A parabolic quantum dot with Rashba coupling in a magnetic field

An electron in the continuum plane has H = ½π² + 4.5r² + 0.25(σ_xπ_y − σ_yπ_x), with π = p + 1.25(−y, x) for a field B = 2.5, Pauli matrices σ and ħ = m = e = 1. Enclose E, the second level with J = L_z + σ_z/2 = −3/2.

Bounds, including intermediate ones, are rounded outwards (lower ones down, upper ones up). Relative gaps and percentages come from the printed numbers.

The Fock–Darwin frequencies are Ω = √(9 + 1.5625) = 3.25 and Ω ± B/2 = 4.5 and 2. With n₊ and n₋ circular quanta, L_z = n₊ − n₋ and the energy is 3.25 + 4.5n₊ + 2n₋. The coupling raises n₊ while turning ↑ to ↓, with the squared element (0.25·4.5)²(n₊ + 1)/3.25 = (81/208)(n₊ + 1), and raises n₋ while turning ↓ to ↑, with (1/13)(n₋ + 1). The sector is a chain with energies aᵢ and bonds bᵢ from i to i + 1:
i | n₊, n₋, spin | aᵢ | bᵢ²
0 | 0, 1, ↓ | 5.25 | 2/13
1 | 0, 2, ↑ | 7.25 | 81/208
2 | 1, 2, ↓ | 11.75 | 3/13
3 | 1, 3, ↑ | 13.75 | 81/104
4 | 2, 3, ↓ | 18.25 | 4/13
5 | 2, 4, ↑ | 20.25 | 243/208
6 | 3, 4, ↓ | 24.75 | 5/13

Cutting the chain gives upper bounds. For lower bounds, Cauchy–Schwarz trades each bond b of the tail for shifts −w and −b²/w of its two sites. If the tail then stays above ε, there are at most as many levels below ε as negative pivots dᵢ = aᵢ − ε − bᵢ²/dᵢ₊₁.

Keep 3 sites, with w alternating between 0.036 and 0.071 from b₂ on. Site 3 becomes 13.75 − 0.071 − (3/13)/0.036 ≥ 7.26874, and site 4 becomes 18.25 − 0.036 − (81/104)/0.071 ≥ 7.24433. Every two sites these rise by 4.4 and 1.0. At ε = 7.24025:
  d₂ = 4.50975 − 0.036 ≈ 4.47375
  d₁ = 0.00975 − (81/208)/4.47375 ≈ −0.07729623
  d₀ = −1.99025 + (2/13)/0.07729623 ≈ 0.000095
With one negative pivot, E ≥ 7.24025. The plain cut at ε = 7.24092 has
  d₂ = 4.50908
  d₁ = 0.00908 − (81/208)/4.50908 ≈ −0.0772842
  d₀ = −1.99092 + (2/13)/0.0772842 ≈ −0.00027
With two negative pivots, E ≤ 7.24092.

Keep 5 sites, with w alternating between 0.024 and 0.067 from b₄ on. Site 5 becomes 20.25 − 0.067 − (4/13)/0.024 ≥ 7.362487179, and site 6 becomes 24.75 − 0.024 − (243/208)/0.067 ≥ 7.289145809. Every two sites these rise by 3.3 and 0.69. At ε = 7.240256418:
  d₄ = 11.009743582 − 0.024 ≈ 10.98574
  d₃ = 6.509743582 − (81/104)/10.98574 ≈ 6.4388475
  d₂ = 4.509743582 − (3/13)/6.4388475 ≈ 4.4739034366
  d₁ = 0.009743582 − (81/208)/4.4739034366 ≈ −0.07729966389
  d₀ = −1.990256418 + (2/13)/0.07729966389 ≈ 0.000000022
With one negative pivot, E ≥ 7.240256418. The plain cut at ε = 7.240256435 has
  d₄ = 11.009743565
  d₃ = 6.509743565 − (81/104)/11.0097 ≈ 6.439002
  d₂ = 4.509743565 − (3/13)/6.439002 ≈ 4.47390428
  d₁ = 0.009743565 − (81/208)/4.47390428 ≈ −0.0772996645
  d₀ = −1.990256435 + (2/13)/0.0772996645 ≈ −0.000000011
With two negative pivots, E ≤ 7.240256435.

In exact arithmetic, with gaps relative to the oscillator energy 3.25:
sites | first w | lower | upper | relative gap | seconds
2 | 0.088 | 7.239 | 7.325 | 0.026 | 0.04
3 | 0.036 | 7.24025 | 7.24092 | 2.1e-4 | 0.04
4 | 0.071 | 7.2402564 | 7.2402636 | 2.2e-6 | 0.05
5 | 0.024 | 7.240256418 | 7.240256435 | 5.2e-9 | 0.04

The eigenstate's weights on sites 0 to 4 are about 0.0367, 0.9448, 0.0183, 1.0e-4 and 6.6e-7 (uncertified). They give ⟨σ_z⟩ ≈ 0.890. Second-order perturbation theory from site 1 gives 7.25 + (2/13)/2 − (81/208)/4.5 ≈ 7.240385, which is above the best upper bound by 0.0040% of 3.25.

The lowest level at six values of J:
J | without the coupling | lower | upper
3/2 | 7.75 | 7.58270 | 7.58271
1/2 | 3.25 | 3.16484 | 3.16485
−1/2 | 3.25 | 3.21113 | 3.21114
−3/2 | 5.25 | 5.17371 | 5.17372
−5/2 | 7.25 | 7.13760 | 7.13761
−7/2 | 9.25 | 9.10266 | 9.10267
Of these, J = 1/2 is the lowest. Any other J has n₊ ≥ 2 or n₋ ≥ 4, so its quanta carry at least 8. Completing squares with a share 0.1 of that energy absorbs the coupling, and leaves at least 3.25 + 0.9·8 + min(−(9/104)/0.1, −(1/26)/0.1) ≥ 9.584, so J = 1/2 is the ground state.